Band minimum with Rashba spin–orbit coupling, in a hexagonal lattice with plane group p3m1

A spin-½ particle in the infinite plane has H = p² + 0.8 p₁σy − 0.8 p₂σx + V, where p₁ and p₂ are the components of −i∇ along ∇x and across it (on the side of ∇y), and

V = 0.1 C₁
C₁ = sin x − sin y − sin(x − y)

The coordinates are the phases bᵢ·r of the cell's reciprocal basis, so ∇² = ∂x² + ∂x∂y + ∂y², with energies in units of ħ²b₁²/2m. Reciprocal vectors G = (h, j) have integer entries, and |G|² = h² + hj + j². Bound its least energy E₁ over all Bloch vectors.

Bounds are rounded outwards (lower ones down, upper ones up), and squared distances are rounded up. Percentages come from the printed numbers.

Term by term V ≥ −(0.1×3) = −0.3, and subdividing the cell proves V ≥ v = −0.26. First bound E₀, the least energy of p² + V, whose eigenfunction is positive and so fully symmetric.

function | t = p² | mean square
f₁ = 1 | 0 | 1
f₂ = cos x + cos y + cos(x − y) | 1 | 3/2
f₃ = sin x − sin y − sin(x − y) | 1 | 3/2
f₄ = cos(2x − y) + cos(x − 2y) + cos(x + y) | 3 | 3/2
f₅ = cos 2x + cos 2y + cos(2x − 2y) | 4 | 3/2

C₁f₁ = f₃
Vf₁ = 0.1 f₃
C₁f₃ = (3/2) f₁ − f₂ + f₄ − (1/2) f₅
Vf₃ = 0.15 f₁ − 0.1 f₂ + 0.1 f₄ − 0.05 f₅

Orthogonal to f₁ and f₃, p² + V ≥ t + v ≥ 1 − 0.26 = 0.74. So E = −0.016 is a lower bound if the Schur complement of p² + V − E on f₁ and f₃ is nonnegative. Each other function lowers that by at most the product of its couplings over t + v − E, which leaves [[a, b], [b, c]], with
a = 0.016
c = 1.524 − 0.015/0.756 − 0.015/2.756 − 0.00375/3.756 ≥ 1.4977
b = 0.15
As a > 0 and ac ≥ b², E₀ ≥ −0.016. From above, f₁ + u f₃ has energy (0.3 u + 1.5 u²)/(1 + 1.5 u²), and u = −0.099 gives E₀ ≤ −0.014. More functions give −0.0150 ≤ E₀ ≤ −0.0149.

Without V the least energy is min [p² − 0.8 |p|] = −0.16, so E₁ ≥ −0.420. Multiplying the minimizing spinor plane wave by that eigenfunction gives E₁ ≤ E₀ − 0.16 ≤ −0.174. Completing squares, H = (p₁ + 0.4σy)² + (p₂ − 0.4σx)² − 0.32 + V. A gauge field, even a matrix one, can't bring the kinetic energy below that of the spinor's modulus, so this diamagnetic inequality gives E₁ ≥ E₀ − 0.32 ≥ −0.335. Or give a share s of p² to the spin terms and the rest to V, and add the two parts' least energies. These rows include the best of s = 0.1, 0.2, …, 0.9:

s | spin part ≥ | lattice part ≥ | E₁ ≥
0.6 | −0.267 | −0.038 | −0.305
0.8 | −0.200 | −0.071 | −0.271

V's symmetries, with the spin turned to match, and time reversal leave 1/12 of the zone, a triangle with corners Γ = (0, 0), M = (1/2, 0) and K = (1/3, 1/3). Keep 74 spinor waves, and use H ≥ p² − 0.8 |p| − 0.26 on the rest, with |p| ≥ |G| − max |k|, in a Schur complement at energy 0.4, to get a lower matrix. Cut the domain into cells, and let μ be the lower matrix's least eigenvalue at k, which is at most the lowest band there. For any point c, μ − |k − c|² is concave in k, so its least value at the corners bounds the whole cell. With rounded entries, eight triangles give E₁ ≥ −0.195:

corners | μ there | c | squared distance to c | least difference
Γ, (1/4, 0), (1/6, 1/6) | −0.041, −0.161, −0.172 | (0.19, 0.13) | 0.078, 0.013, 0.002 | −0.174
(1/6, 1/6), (1/3, 1/12), (1/4, 1/4) | −0.172, −0.183, −0.187 | (0.28, 0.18) | 0.015, 0.008, 0.004 | −0.191
(1/4, 0), M, (1/6, 1/6) | −0.161, −0.174, −0.172 | (0.34, 0.08) | 0.022, 0.020, 0.023 | −0.195
(1/4, 1/4), (1/3, 1/12), (1/3, 5/24) | −0.187, −0.183, −0.185 | (0.28, 0.18) | 0.004, 0.008, 0.006 | −0.191
(1/4, 1/4), (1/3, 5/24), K | −0.187, −0.185, −0.183 | (0.28, 0.28) | 0.003, 0.005, 0.009 | −0.192
(1/3, 1/12), (5/12, 1/6), (1/3, 5/24) | −0.183, −0.183, −0.185 | (0.36, 0.14) | 0.006, 0.006, 0.004 | −0.189
(1/3, 1/12), M, (5/12, 1/6) | −0.183, −0.174, −0.183 | (0.38, 0.12) | 0.006, 0.015, 0.006 | −0.189
(1/3, 5/24), (5/12, 1/6), K | −0.185, −0.183, −0.183 | (0.36, 0.25) | 0.004, 0.006, 0.006 | −0.189

Ritz's value at (1/4, 1/4) gives E₁ ≤ −0.186234. The slack is the distance to the best upper bound, as a share of E₀ − E₁ ≈ 0.171. Now bisect the worst cell repeatedly, each half keeping its parent's bound if that is better. Here the corner values and distances aren't rounded.

method | E₁ ≥ | slack | time
diamagnetic | −0.335 | 87% | –
sharing, s = 0.8 | −0.271 | 50% | –
one triangle | −0.213 | 16% | 4 ms
eight triangles | −0.1933 | 4.1% | 43 ms
30 triangles | −0.18649 | 0.15% | 0.2 s
120 triangles | −0.186235 | 0.00058% | 0.6 s

So −0.186235 ≤ E₁ ≤ −0.186234. At Γ the band is at least −0.041, so the minimum isn't there. The spin terms gain between 1.07 and 1.08 times what they do without V. At other couplings:

spin–orbit terms times | E₀ − E₁ | without V | a near-best k
0.5 | [0.041, 0.042] | 0.040 | (0.12, 0.11)
1 | [0.171, 0.172] | 0.160 | (0.25, 0.25)
1.5 | [0.401, 0.402] | 0.360 | (0.33, 0.33)